A one-dimensional complex A₂B with contact forces

The real line holds two bosons A of mass 2 and charge −1 and one particle B of mass 5 and charge 6. H = Σpᵢ²/2mᵢ + Σgᵢⱼδ(xᵢ − xⱼ) over three pairs (ħ = 1), with the charges' products g(AA) = 1 and g(AB) = −6. Is A₂B stable, and where is the bottom E of its spectrum?

Decimal bounds, including those on the margin of stability, are rounded outwards (lower ones down, upper ones up). Percentages come from the printed bounds.

A pair of reduced mass μ has the cusp exp(−κ|x|), with κ = −μg: κ(AA) = −1 × 1 = −1 and κ(AB) = 6 × 10/7 = 60/7. So AB is bound at −½ × 60/7 × 6 = −180/7.

Hall–Post: the internal kinetic energy is the sum of the pairs' relative ones with weights (mᵢ + mⱼ)/9, and each weight divides that pair's energy. Dropping the AA repulsion leaves E ≥ −2 × (180/7)/(7/9) = −3240/49 ≥ −66.1225.

Barta: E is at least the least Hψ/ψ of any positive ψ. The product ψ of the three cusps cancels every δ, and decays in each gap at the rate a = Σκ of the pairs spanning it. With vᵢ = −∂ᵢ ln ψ/mᵢ, the two orderings up to reflection have
ordering | a | v | Hψ/ψ = −Σ½mv² | probability
AAB | 53/7, 120/7 | −53/14, −67/14, 24/7 | −2809/196 − 4489/196 − 1440/49 = −6529/98 | 53/113
ABA | 53/7, 53/7 | −53/14, 0, 53/14 | −2809/196 − 2809/196 = −2809/98 | 60/113
The least value, in AAB, proves E ≥ −6529/98 ≥ −66.6225. The probabilities go as 1/Πa, halved for ABA with no separate mirror image, and averaging gives E ≤ −73511/1582 ≤ −46.4671.

The v need not be a gradient. Squaring ∂ᵢ + mᵢvᵢ proves E ≥ −max Σ½mv² whenever the separation speeds of two neighbours, before and after their exchange, add up to at least −2g: −2 for AA and 12 for AB. The optimum rounds to this, with v reversed and negated in mirror images.
ordering | v | Σ½mv²
AAB | −3.15, −4.15, 2.92 | 48.461
ABA | −4.93, 0, 4.93 | 48.6098
In AAB, for instance, AA has 2 × (−1) = −2 and AB has 7.07 + 4.93 = 12 with ABA. Hence E ≥ −48.6098.

For an upper bound, let the rate in a gap depend freely on the two groups that it separates: a = 8.4 for A–AB and 16.1 for B–A₂.
ordering | probability | v | Σ½mv² | contacts Σga
AAB | 0.5106 | −4.2, −3.85, 3.22 | 58.38 | 8.4 − 96.6 = −88.2
ABA | 0.4894 | −4.2, 0, 4.2 | 35.28 | −50.4 − 50.4 = −100.8
The unrounded entries give E ≤ −47.2884, and sums of 3, 8 and 24 such functions, with identical particles told apart and then symmetrized, give −47.6196, −47.6976 and −47.7137 (0.84 s).

Against E ≤ −47.7137, relative gaps are 39% for Hall–Post, 40% for Barta and 1.7% for the unrounded v, whose bound is −48.5244 (8 ms). Dropping the AA repulsion lowers that to −52.524. Uncertified, the optimum's multipliers (and the trial state) give probability 0.574 (0.533) to AAB and 0.426 (0.467) to ABA, while ⟨δ⟩ is 3.62 (4.08) for AA and 8.39 (8.29) for AB.

Thresholds are −180/7 for A + AB and 0 for B + A₂. So A₂B is stable, by at least 21.9994 and at most 22.8102, against A + AB.